A wire network of six cells at flux 1/5 per square

1 2 3 4 5 6

Equal digits mark the unit squares of one cell, and thin wires follow the cells' outlines. With f = 1/5 flux quanta per square, bound the lowest eigenvalue λ of (−i d/ds − a)², where a is the vector potential along a wire and junctions are Kirchhoff. In a superconductor, λ sets the Little–Parks shift of Tc.

Bounds are rounded outwards (lower ones down, upper ones up). Percentages come from the printed bounds.

From the picture's lower left corner, the junctions are at A(1, 1), B(2, 1), C(3, 1), D(4, 1), E(5, 1), F(1, 0), G(2, 0), H(3, 0), I(4, 0), J(5, 0). A ring of length P whose flux is δ from an integer costs at least (2πδ/P)². Share out each wire's kinetic energy among rings:

cells enclosed | wires | P | flux | level | share | share×level ≥
1 | AF AF′ | 4 | 1/5 | π²/100 | 1/2 | 0.049
6 | EJ EJ′ | 4 | 1/5 | π²/100 | 1/2 | 0.049
1, 2 | AB AF′ BG FG | 6 | 2/5 | 4π²/225 | 1/2 | 0.087
2, 3 | AB AF BC CH FG GH | 6 | 2/5 | 4π²/225 | 1/2 | 0.087
3, 4 | BC BG CD DI GH HI | 6 | 2/5 | 4π²/225 | 1/2 | 0.087
4, 5 | CD CH DE EJ HI IJ | 6 | 2/5 | 4π²/225 | 1/2 | 0.087
5, 6 | DE DI EJ′ IJ | 6 | 2/5 | 4π²/225 | 1/2 | 0.087

No wire's shares may exceed 1 in all, and each wire collects share×level from every ring through it. The phase θ is for later.

wire | cells beside it | ℓ | θ = 2πf∫x dy | share used | cost per probability
AB | 2 | 1 | 0 | 1 | 0.087 + 0.087 = 0.174
AF | 1, 2 | 1 | −2π/5 | 1 | 0.049 + 0.087 = 0.136
AF′ | 1 | 3 | 0 | 1 | 0.049 + 0.087 = 0.136
BC | 3 | 1 | 0 | 1 | 0.087 + 0.087 = 0.174
BG | 2, 3 | 1 | −4π/5 | 1 | 0.087 + 0.087 = 0.174
CD | 4 | 1 | 0 | 1 | 0.087 + 0.087 = 0.174
CH | 3, 4 | 1 | −6π/5 | 1 | 0.087 + 0.087 = 0.174
DE | 5 | 1 | 0 | 1 | 0.087 + 0.087 = 0.174
DI | 4, 5 | 1 | −8π/5 | 1 | 0.087 + 0.087 = 0.174
EJ | 5, 6 | 1 | −2π | 1 | 0.049 + 0.087 = 0.136
EJ′ | 6 | 3 | −12π/5 | 1 | 0.049 + 0.087 = 0.136
FG | 2 | 1 | 0 | 1 | 0.087 + 0.087 = 0.174
GH | 3 | 1 | 0 | 1 | 0.087 + 0.087 = 0.174
HI | 4 | 1 | 0 | 1 | 0.087 + 0.087 = 0.174
IJ | 5 | 1 | 0 | 1 | 0.087 + 0.087 = 0.174

The cheapest wire bounds the whole, so λ ≥ 0.136, set by AF, AF′, EJ and EJ′. From above, London's trial state has constant modulus. If its phase winds (0, 0, 0, 0, 0, 0) times around the cells, its loop currents 2πj obey Kirchhoff's equations, with lengths as resistances and winding − flux as the source:

4j₁ − j₂ = −1/5
−j₁ + 4j₂ − j₃ = −1/5
−j₂ + 4j₃ − j₄ = −1/5
−j₃ + 4j₄ − j₅ = −1/5
−j₄ + 4j₅ − j₆ = −1/5
−j₅ + 4j₆ = −1/5

Thus j = (−15, −19, −20, −20, −19, −15)/205, and Σj×(right side) = 108/1025. Times 4π², over the total length 19, this gives λ ≤ 0.2190. The windings (0, 0, 0, 1, 0, 0) give the next-lowest value, 0.4131.

Solving on each wire gives an exact count. The levels below k² number Σ⌊kℓ/π⌋ plus the negative pivots of the Hermitian matrix with diagonal Σ cot kℓ and off-diagonals −Σexp(iθ)/sin kℓ.

Here every kℓ is below π, so only the pivots count.

k | pivots, A to J | count
0.4644 | 4.17, 4.79, 4.95, 4.98, 3.17, 1.83, 1.65, 1.72, 1.94, 0.00070 | 0
0.4645 | 4.17, 4.79, 4.95, 4.98, 3.17, 1.83, 1.65, 1.71, 1.93, −0.0028 | 1

The count gives 0.215667 ≤ λ ≤ 0.215761. The rings reach 63% of that upper bound, and London's exceeds it by 1.5%.

The three methods at this and other fields:

flux f | rings' bound, best shares | λ | London's bound | windings
1/12 | 0.0252 | 0.0379 to 0.0380 | 0.0381 | (0, 0, 0, 0, 0, 0)
1/6 | 0.100 | 0.150 to 0.151 | 0.153 | (0, 0, 0, 0, 0, 0)
1/5 | 0.137 | 0.215667 to 0.215761 | 0.219 | (0, 0, 0, 0, 0, 0)
1/4 | 0.214 | 0.303 to 0.304 | 0.343 | (0, 0, 0, 0, 0, 0)
1/3 | 0.140 | 0.423 to 0.424 | 0.533 | (0, 0, 0, 1, 0, 0)
5/12 | 0.239 | 0.478 to 0.479 | 0.562 | (0, 1, 0, 0, 1, 0)
1/2 | 0.308 | 0.484 to 0.485 | 0.557 | (0, 1, 0, 1, 0, 1)